Foreseeing from small pieces where a 2-RDM bound needs help: 8 electrons in 8 orbitals of trans-diazene

trans-diazene (H₂N₂, SMILES [H]/N=N/[H], with its heavy atoms numbered from the left). Bond lengths in Å: N2–N3 1.23; N3–H4 1.04. We keep 8 electrons in 8 localized RHF/def2-SVP orbitals, and freeze the other 8. Filled in the mean field: 1 = σ(N3–H4), 2 = sp(N2), 3 = sp(N3), 4 = π(N2–N3). Empty: 5 = π*(N2–N3), 6 = σ*(N3–H4), 7 = outer sp(N3), 8 = outer sp(N2). Outer orbitals lie beyond the valence shells.

H = Σ h_pq E_pq + ½ Σ (pq|rs)(E_pq E_rs − δ_qr E_ps), where E_pq = a_p†a_q + b_p†b_q, and a and b annihilate up and down electrons. Our bounds are for this finite model, defined by these rounded integrals, with h_pq = h_qp, (pq|rs) = (qp|rs) = (rs|pq) and all others zero. Repulsion integrals under 15 were replaced by their mean field. All energies are in millihartree.
h11 = −4077, h22 = −3455, h33 = −3850, h44 = −3698, h55 = −3537, h66 = −2982, h77 = −2368, h88 = −2094, h12 = −29, h13 = −162, h16 = −571, h18 = 43, h23 = 83, h26 = 27, h28 = 402, h36 = −47, h37 = 634, h45 = 238, h67 = −26, h68 = 30, h78 = 4
(11|11) = 780, (11|22) = 304, (11|33) = 516, (11|44) = 438, (11|55) = 462, (11|66) = 677, (11|77) = 441, (11|88) = 300, (22|22) = 775, (22|33) = 289, (22|44) = 466, (22|55) = 505, (22|66) = 287, (22|77) = 262, (22|88) = 624, (33|33) = 775, (33|44) = 466, (33|55) = 505, (33|66) = 494, (33|77) = 627, (33|88) = 273, (44|44) = 528, (44|55) = 542, (44|66) = 406, (44|77) = 400, (44|88) = 405, (55|55) = 584, (55|66) = 429, (55|77) = 428, (55|88) = 432, (66|66) = 652, (66|77) = 427, (66|88) = 283, (77|77) = 554, (77|88) = 249, (88|88) = 547
(13|13) = 28, (14|14) = 22, (15|15) = 27, (16|16) = 168, (24|24) = 33, (25|25) = 47, (28|28) = 141, (34|34) = 33, (35|35) = 47, (36|36) = 35, (37|37) = 141, (45|45) = 172, (56|56) = 17, (57|57) = 15, (58|58) = 15, (67|67) = 18
(11|12) = −19, (11|13) = 18, (11|16) = 58, (11|18) = −43, (11|36) = 42, (11|37) = −109, (11|45) = −131, (11|67) = 26, (22|13) = −15, (22|16) = 32, (22|26) = −27, (22|28) = −196, (22|37) = −26, (22|45) = 156, (33|13) = 27, (33|16) = 144, (33|28) = −21, (33|36) = −18, (33|37) = −192, (33|45) = −156, (33|78) = −16, (44|16) = 92, (44|28) = −82, (44|37) = −86, (55|16) = 109, (55|28) = −106, (55|37) = −109, (66|12) = −16, (66|16) = 20, (66|18) = −33, (66|26) = 15, (66|36) = 33, (66|37) = −110, (66|45) = −116, (66|67) = 31, (77|13) = 19, (77|16) = 108, (77|28) = −17, (77|36) = −16, (77|37) = −128, (77|45) = −118, (88|16) = 22, (88|26) = −20, (88|28) = −132, (88|37) = −24, (88|45) = 111
(13|16) = 19, (13|36) = 22, (13|45) = −17, (13|67) = −15, (14|15) = −23, (14|35) = −16, (14|56) = −16, (15|34) = −15, (15|35) = 20, (15|56) = 19, (16|37) = −71, (16|45) = −53, (24|25) = 38, (25|58) = −16, (28|45) = −66, (34|35) = −38, (35|57) = −15, (37|45) = 64

We want to raise a lower bound on the energy E of the lowest singlet. In a large molecule, trying every condition would be too slow. Can small pieces of it, as in the method of increments, tell us which to add? The variational 2-RDM (two-electron reduced density matrix) lower bound, or bootstrap, is a semidefinite program. Its unknowns are the one- and two-body moments (expectation values), and it minimizes ⟨H⟩ under conditions that the true state meets. The moments that it finds, the minimizer, need not be those of any state. They can be taken real, and averaged over spin rotations and the changes of orbitals' signs that leave H unchanged. We start with the sum rules ⟨N⟩ = 8, ⟨E_pq N⟩ = 8⟨E_pq⟩ and ⟨S²⟩ = 0, and with ⟨O†O⟩ ≥ 0 for every O that removes two electrons (the P condition), adds two (Q) or moves one (G). At each step we try several further conditions, and keep the cheapest that gains at least three quarters as much as the best.

For orbital 1, say, α1 = a1†a1, β1 = b1†b1, α1′ = 1 − α1, n1 = E11, m1 = 2 − n1, S1 is its spin, and z1, s1 and d1 project on zero, single and double occupation. A configuration lists the number of electrons in each orbital. The upper bound comes from a truncated configuration-interaction (CI) trial state, here multireference CISD (up to two electrons moved from 22220000, 22202000 or 02220200), at −17714.097. Its main configurations, with their weights rounded down, are 22220000 93.4%, 22202000 3.6%, 02220200 0.73%, 20220002 0.32%, 22020020 0.31%, 21211001 0.29%. We build several such states with the help of full CI, which is affordable here, and pick one with a small error. Full CI also guides the search, by showing how much is left to gain. Numbers are computed in floating point unless they are called proved. Proved bounds are rounded outwards. Unproved energies and gains can be off by 1 in their last digit, as we round them so that they add up. Working uses the printed numbers, an expectation value given without working uses the unrounded moments, and a 0 may be a small number rounded.

We group each empty orbital with the filled one with which it has the largest exchange integral (pq|pq), which gives {1,6}, {2,8}, {3,7} and {4,5}. A piece is a few of these groups, with the other orbitals frozen at their mean-field occupations. P, Q and G are exact for two electrons or two holes, so the error starts with pairs of groups. We compare them with the lowest singlet of each such piece that has two to four empty orbitals.
piece | filled orbitals | largest integral that excites both | gap
{1,2,6,8} | σ(N3–H4) and sp(N2) | none | 0.010
{1,3,6,7} | σ(N3–H4) and sp(N3) | (16|37) = −71 | 0.633
{1,4,5,6} | σ(N3–H4) and π(N2–N3) | (16|45) = −53 | 1.521
{2,3,7,8} | sp(N2) and sp(N3) | none | 0.001
{2,4,5,8} | sp(N2) and π(N2–N3) | (28|45) = −66 | 1.166
{3,4,5,7} | sp(N3) and π(N2–N3) | (37|45) = 64 | 1.177
If these errors simply added, the whole bound's would be 4.508.

Step 1. P, Q and G give −17721.649, which leaves a gap of 7.552. We show a few of the moments, rounded, in units of 10⁻⁴. We mostly pick ones that differ a lot from the trial state's, or that a test below depends on.
moment | meaning | trial state | minimizer
d6 | σ*(N3–H4) doubly occupied | 85 | 107
m1n5 | holes in σ(N3–H4) times electrons in π*(N2–N3) | 49 | 289
n5n6 | electrons in π*(N2–N3) times electrons in σ*(N3–H4) | 42 | 313
S1·S6 | spin correlation of σ(N3–H4) and σ*(N3–H4) | −34 | −32
E61² | a pair from σ(N3–H4) to σ*(N3–H4) | −1757 | −1881
E73² | a pair from sp(N3) to outer sp(N3) | −1149 | −1325
E71E36 | electrons from σ(N3–H4) to outer sp(N3) and from σ*(N3–H4) to sp(N3) | 8 | 36
Against the trial state, the minimizer changes the terms of H that move no electrons by +11.90. Among the others, it saves most on moving a pair from sp(N3) to outer sp(N3) (−2.49), then a pair from σ(N3–H4) to σ*(N3–H4) (−2.08), then two electrons from σ(N3–H4) and sp(N3) to π*(N2–N3) (−1.94).
With K = n5 + n6 + n7 + n8 electrons excited, ⟨K(K − 1)⟩/⟨K⟩ would be 1 for double excitations alone. It is 1.07 in the trial state and 2.04 in the minimizer, whose excitations come in larger bunches.

To find the numbered tests, we scan thousands of simple inequalities at the minimizer, and pick a few that it breaks, favouring short ones with a large estimated gain.

Erdahl's T2 condition is ⟨O†O + OO†⟩ ≥ 0 for any sum O of products of a creator followed by two annihilators. The three-body terms cancel.
(1) This tests the amplitude for moving two electrons from sp(N3) and σ*(N3–H4) to σ(N3–H4) and outer sp(N3) with the T2 operators u = b6†b3a6, v = a7†a1a6 and w = b6†a1b7, writing (u,v) for ⟨u†v + vu†⟩.
(u,u) = ⟨β3α6β6′ + β3′α6′β6⟩ = ⟨½ n6 − d6 − ⅔ S3·S6⟩ = ½(252) − 107 − ⅔(7) ≈ 14.3
(v,v) = ⟨α1α6α7′ + α1′α6′α7⟩ = ⟨½ n6 − ¼ m1n6 + ¼ m1n7 − ¼ n6n7 + ⅓ S1·S6 − ⅓ S1·S7 − ⅓ S6·S7⟩ = ½(252) − ¼(443) + ¼(99) − ¼(98) + ⅓(−32) − ⅓(6) − ⅓(−5) = 4.5
(w,w) = ⟨α1β6′β7 + α1′β6β7′⟩ = ⟨½ n7 + ¼ m1n6 − ¼ m1n7 − ¼ n6n7 + ⅓ S1·S6 − ⅓ S1·S7 − ⅓ S6·S7⟩ = ½(157) + ¼(443) − ¼(99) − ¼(98) + ⅓(−32) − ⅓(6) − ⅓(−5) = 129
(u,v) = ⟨a7†b3†b6a1⟩ = ⟨⅙ E31E76 + ⅓ E71E36⟩ = ⅙(39) + ⅓(36) = 18.5
(u,w) = ⟨−a1†b7†b3a6⟩ = ⟨−⅙ E13E76 − ⅓ E73E16⟩ = −⅙(128) − ⅓(−229) = 55
(v,w) = ⟨a7†b7†b6a6⟩ = ⟨½ E76²⟩ = ½(35) = 17.5
For O = 3u − 2v − w, (O,O) = 9(14.3) + 4(4.5) + 129 − 12(18.5) − 6(55) + 4(17.5) ≈ −206, which is impossible. The trial state gives 62.

(2) An odd number of electrons in σ(N3–H4) leaves a net spin. With Y = m1 − 1 and T = S1 + 2 S6, Y + 2Tz is odd, so its square is at least 1, and averaging over rotations gives 3Y² + 4T² ≥ 3.
⟨Y²⟩ = ⟨1 − m1 + 2 z1⟩ = 10000 − 246 + 2(96) = 9946
⟨T²⟩ = ⟨¾ s1 + 3 s6 + 4 S1·S6⟩ = ¾(55) + 3(38) + 4(−32) = 27.25
⟨3Y² + 4T² − 3⟩ = 3(9946) + 4(27.25) − 30000 = −53, which is impossible. The trial state gives 15.4.

Braces limit O to some orbitals. Doublet or quartet limits O to that spin. We can ask that a few orbitals have a positive reduced density matrix, with only the electron numbers and spins that the other orbitals can complete. Its higher moments are new unknowns, shared with any other condition on those orbitals.
A condition's cost is its number of Lagrange multipliers: one for an equation or inequality, and r(r + 1)/2 for each spin block with r rows, which makes 6304 for P, Q and G. Its gain is the rise in the bound when we add it and solve again. Its gain in its piece is defined in the same way, for the piece made of its own orbitals, with the conditions kept so far that lie there.
condition | cost | gain in its piece | gain
quartet T2 on {1,2,6,8} | 300 | 0.008 | 0.168
quartet T2 on {1,4,5,6} | 300 | 1.404 | 0.598
quartet T2 on {3,4,5,7} | 300 | 1.079 | 0.210
density matrix of {1,3,6,7} | 945 | 0.633 | 1.938
density matrix of {2,3,7,8} | 945 | 0.001 | 0.307
density matrix of {2,4,5,8} | 945 | 1.166 | 0.866
We keep the density matrix of {1,3,6,7}, and the gap falls to 5.614.

Step 2.
moment | meaning | trial state | minimizer
z2 | sp(N2) empty | 48 | 68
m2m3 | holes in sp(N2) times holes in sp(N3) | 2 | 113
m4n6 | holes in π(N2–N3) times electrons in σ*(N3–H4) | 42 | 291
n5n6 | electrons in π*(N2–N3) times electrons in σ*(N3–H4) | 42 | 312
E82² | a pair from sp(N2) to outer sp(N2) | −1168 | −1302
⟨K(K − 1)⟩/⟨K⟩ is 2.02, against 1.07 in the trial state.

T1 is like T2, but for products of three annihilators. The negative eigenvalues of the whole T1 matrix, over spin orbitals, add up to −1981 in those units, with most weight on products of the orbitals 245 (5%), 357 (4%), 355 (4%) and 258 (4%). Those of T2 add up to −10363, led by 5†46 (3%), 5†45 (2%), 4†35 (2%) and 4†15 (2%).

(3) This tests the amplitude for moving an electron from sp(N2) to sp(N3) with the T2 operators u = b2†a2a8, v = b3†a2a8 and w = b2†a1a8.
(u,u) = ⟨α2β2′α8 + α2′β2α8′⟩ = ⟨½ m2 − z2 + ⅔ S2·S8⟩ = ½(165) − 68 + ⅔(−21) = 0.5
(v,v) = ⟨α2β3′α8 + α2′β3α8′⟩ = ⟨½ m2 − ¼ m2m3 − ¼ m2n8 + ¼ m3n8 + ⅓ S2·S3 + ⅓ S2·S8 + ⅓ S3·S8⟩ = ½(165) − ¼(113) − ¼(238) + ¼(72) + ⅓(−14) + ⅓(−21) + ⅓(10) ≈ 4.4
(w,w) = ⟨α1β2′α8 + α1′β2α8′⟩ = ⟨½ m1 − ¼ m1m2 − ¼ m1n8 + ¼ m2n8 + ⅓ S1·S2 + ⅓ S1·S8 + ⅓ S2·S8⟩ = ½(241) − ¼(154) − ¼(157) + ¼(238) + ⅓(3) + ⅓(−6) + ⅓(−21) ≈ 94
(u,v) = ⟨b3†b2α2′ − b3†b2α8⟩ = ⟨½ E32m2 − ⅓ E32n8 − ⅙ E82E38⟩ = ½(−16) − ⅓(4) − ⅙(5) ≈ −10.2
(u,w) = ⟨−a2†a1 + a2†a1β2′ + a2†a1α8⟩ = ⟨−½ E21 + ½ m2E21 + ⅙ E21n8 − ⅙ E81E28⟩ = −½(32) + ½(5) + ⅙(−3) − ⅙(−5) ≈ −13.2
(v,w) = ⟨−a1†b3†b2a2⟩ = ⟨−½ E12E32⟩ = −½(11) = −5.5
For O = 6u + 4v + w, (O,O) = 36(0.5) + 16(4.4) + 94 + 48(−10.2) + 12(−13.2) + 8(−5.5) ≈ −510, which is impossible. The trial state gives 176.

T2′ extends T2 by letting each of its two squares add its own single annihilators, on any of the same orbitals, to O.
condition | cost | gain in its piece | gain
T1 on {1,2,6,8} | 220 | 0.008 | 0.169
T1 on {2,3,7,8} | 220 | 0.000 | 0.062
density matrix of {2,4,5,8} | 945 | 1.166 | 0.956
density matrix of {3,4,5,7} | 945 | 1.177 | 0.410
T1 on {1,2,4,5,6,8} | 2695 | 2.050 | 1.196
T2′ on {1,4,5,6} | 2928 | 1.520 | 0.419
We keep the density matrix of {2,4,5,8}, and the gap falls to 4.658.

Step 3.
moment | meaning | trial state | minimizer
m4n6 | holes in π(N2–N3) times electrons in σ*(N3–H4) | 42 | 276
n5n6 | electrons in π*(N2–N3) times electrons in σ*(N3–H4) | 42 | 319
n7n8 | electrons in outer sp(N3) times electrons in outer sp(N2) | 0 | 69
E73² | a pair from sp(N3) to outer sp(N3) | −1149 | −1270
E31n8 | an electron from σ(N3–H4) to sp(N3), times electrons in outer sp(N2) | 0 | −73
⟨K(K − 1)⟩/⟨K⟩ is 1.93, against 1.07 in the trial state.

(4) This tests the amplitude for moving an electron from σ(N3–H4) to sp(N3) with the T2 operators u = b8†a3a7, v = b1†a3a7 and w = b8†a1a7.
(u,u) = ⟨α3α7β8′ + α3′α7′β8⟩ = ⟨½ n7 − ¼ m3n7 + ¼ m3n8 − ¼ n7n8 + ⅓ S3·S7 + ⅓ S3·S8 + ⅓ S7·S8⟩ = −3, which is already impossible
(v,v) = ⟨β1′α3α7 + β1α3′α7′⟩ = ⟨½ m3 − ¼ m1m3 + ¼ m1n7 − ¼ m3n7 + ⅓ S1·S3 + ⅓ S1·S7 + ⅓ S3·S7⟩ = 15
(w,w) = ⟨α1α7β8′ + α1′α7′β8⟩ = ⟨½ n7 − ¼ m1n7 + ¼ m1n8 − ¼ n7n8 + ⅓ S1·S7 + ⅓ S1·S8 + ⅓ S7·S8⟩ = 78
(u,v) = ⟨b8†b1α3′ − b8†b1α7⟩ = ⟨⅓ E81m3 − ⅓ E81n7 − ⅙ E83E31 − ⅙ E71E87⟩ = 11
(u,w) = ⟨a3†a1α7 − a3†a1β8⟩ = ⟨⅙ E31n7 − ⅓ E31n8 − ⅙ E71E37 − ⅙ E81E38⟩ = 23
(v,w) = ⟨−a3†b8†b1a1⟩ = ⟨−½ E31E81⟩ = −1
For O = 3u − v − w, (O,O) = 9(−3) + 15 + 78 − 6(11) − 6(23) + 2(−1) = −140, which is impossible. The trial state gives 53.

From here on, if no candidate gains much, we also try T2′ on one or two pieces of three groups, which we pick by an estimate on the whole molecule.
condition | cost | gain in its piece | gain
T1 on {2,4,5,8} | 220 | 0.000 | 0.000
quartet T2 on {1,2,6,8} | 300 | 0.008 | 0.129
quartet T2 on {1,4,5,6} | 300 | 1.404 | 0.378
density matrix of {2,3,7,8} | 945 | 0.001 | 0.280
T1 on {1,2,4,5,6,8} | 2695 | 1.306 | 0.438
T1 on {2,3,4,5,7,8} | 2695 | 0.956 | 0.484
T2′ on {3,4,5,7} | 2928 | 1.177 | 0.309
quartet T2 on {1,2,3,6,7,8} | 4095 | 0.358 | 0.707
We keep quartet T2 on {1,2,3,6,7,8}, and the gap falls to 3.951.

Step 4.
moment | meaning | trial state | minimizer
m3m4 | holes in sp(N3) times holes in π(N2–N3) | 38 | 198
m3n5 | holes in sp(N3) times electrons in π*(N2–N3) | 88 | 259
m4n6 | holes in π(N2–N3) times electrons in σ*(N3–H4) | 42 | 271
n5n6 | electrons in π*(N2–N3) times electrons in σ*(N3–H4) | 42 | 327
E73² | a pair from sp(N3) to outer sp(N3) | −1149 | −1253
Against the trial state, the minimizer changes the terms of H that move no electrons by +7.75. Among the others, it saves most on moving a pair from sp(N3) to outer sp(N3) (−1.46), then a pair from π(N2–N3) to π*(N2–N3) (−1.37), then a pair from σ(N3–H4) to σ*(N3–H4) (−1.34).
⟨K(K − 1)⟩/⟨K⟩ is 1.75, against 1.07 in the trial state.

The negative eigenvalues of T1 add up to −878, led by 357 (10%), 146 (9%), 355 (9%) and 155 (7%). Those of T2 add up to −5096, led by 5†46 (6%), 4†35 (5%), 5†45 (4%) and 4†15 (4%).

(5) This tests the amplitude for moving a pair from π(N2–N3) to π*(N2–N3) with the T2 operators u = b4†b3a5, v = b5†a5b7 and w = b5†b3a4.
(u,u) = ⟨β3β4′α5 + β3′β4α5′⟩ = ⟨½ m3 − ¼ m3m4 − ¼ m3n5 + ¼ m4n5 − ⅓ S3·S4 − ⅓ S3·S5 + ⅓ S4·S5⟩ = 378
(v,v) = ⟨α5β5′β7 + α5′β5β7′⟩ = ⟨½ n5 − d5 − ⅔ S5·S7⟩ = 33
(w,w) = ⟨β3α4β5′ + β3′α4′β5⟩ = ⟨1 − ½ m3 − ½ m4 − ½ n5 + ¼ m3m4 + ¼ m3n5 + ¼ m4n5 − ⅓ S3·S4 − ⅓ S3·S5 + ⅓ S4·S5⟩ = 9528
(u,v) = ⟨−b4†b7†b5b3⟩ = ⟨−⅙ E43E75 + ⅙ E73E45⟩ = 80
(u,w) = ⟨−a5†b5†b4a4⟩ = ⟨−½ E54²⟩ = 1935
(v,w) = ⟨−a5†b7†b3a4⟩ = ⟨−⅙ E53E74 − ⅓ E73E54⟩ = 264
For O = 5u − 3v − w, (O,O) = 25(378) + 9(33) + 9528 − 30(80) − 10(1935) + 6(264) = −891, which is impossible. The trial state gives 819.

condition | cost | gain in its piece | gain
quartet T2 on {2,3,7,8} | 300 | 0.000 | 0.000
quartet T2 on {2,4,5,8} | 300 | 0.000 | 0.000
density matrix of {1,4,5,6} | 945 | 1.521 | 0.681
density matrix of {3,4,5,7} | 945 | 1.177 | 0.511
T1 on {2,3,4,5,7,8} | 2695 | 0.956 | 0.421
T2′ on {1,2,6,8} | 2928 | 0.010 | 0.000
T2′ on {1,3,6,7} | 2928 | 0.000 | 0.000
quartet T2 on {1,2,4,5,6,8} | 4095 | 1.300 | 0.440
quartet T2 on {2,3,4,5,7,8} | 4095 | 0.929 | 0.364
T2′ on {1,3,4,5,6,7} | 30201 | 2.364 | 1.738
We keep T2′ on {1,3,4,5,6,7}, and the gap falls to 2.213.

Step 5.
moment | meaning | trial state | minimizer
m1m2 | holes in σ(N3–H4) times holes in sp(N2) | 3 | 66
m2n6 | holes in sp(N2) times electrons in σ*(N3–H4) | 3 | 71
n6n8 | electrons in σ*(N3–H4) times electrons in outer sp(N2) | 2 | 63
E61E54 | electrons from σ(N3–H4) to σ*(N3–H4) and from π(N2–N3) to π*(N2–N3) | 887 | 974
E82E54 | electrons from sp(N2) to outer sp(N2) and from π(N2–N3) to π*(N2–N3) | 1089 | 1175
⟨K(K − 1)⟩/⟨K⟩ is 1.31, against 1.07 in the trial state.

condition | cost | gain in its piece | gain
T1 on {1,4,5,6} | 220 | 1.404 | 0.000
T1 on {2,4,5,8} | 220 | 0.000 | 0.000
quartet T2 on {2,3,7,8} | 300 | 0.000 | 0.000
density matrix of {1,2,6,8} | 945 | 0.010 | 0.059
density matrix of {1,4,5,6} | 945 | 1.521 | 0.027
density matrix of {3,4,5,7} | 945 | 1.177 | 0.005
T1 on {1,3,4,5,6,7} | 2695 | 0.003 | 0.017
T1 on {2,3,4,5,7,8} | 2695 | 0.956 | 0.020
quartet T2 on {1,2,4,5,6,8} | 4095 | 1.300 | 0.006
T2′ on {1,2,3,6,7,8} | 30201 | 0.083 | 0.172
T2′ on {2,3,4,5,7,8} | 30201 | 1.685 | 0.065
The last addition has cut the gain of the density matrix of {1,4,5,6} from 0.681 to 0.027. We keep T2′ on {1,2,3,6,7,8}, and the gap falls to 2.041.

At two of the five steps, a condition with the largest gain in its piece also gained most in the whole. These five additions cost 66387. Leaving out each addition in turn would lose 0.001, 0.899, 0.000, 1.727 and 0.172. So quartet T2 on {1,2,3,6,7,8} could now be dropped. For comparison, P, Q and G would leave 3.373 with all of T1 at a cost of 15792, or 0.892 with all of T2′ at a cost of 164856.

For the conditions that we kept, the Lagrange multipliers write H as a constant plus terms with nonnegative expectation values (a sum-of-squares certificate, too long to print). Rounding them and the trial state, checking in exact arithmetic and rounding the result outwards proves −17716.139 ≤ E ≤ −17714.096.
Evaluating the certificate in the trial state shows where the remaining gap is, rounded so as to add up: 0.086 in P, 0.044 in Q, 0.987 in G, 0.004 in the density matrix of {1,3,6,7}, 0.262 in the density matrix of {2,4,5,8}, 0.004 in quartet T2 on {1,2,3,6,7,8}, 0.540 in T2′ on {1,3,4,5,6,7} and 0.114 in T2′ on {1,2,3,6,7,8}. Full CI gives −17714.750, so 0.653 of the gap is the trial state's own error.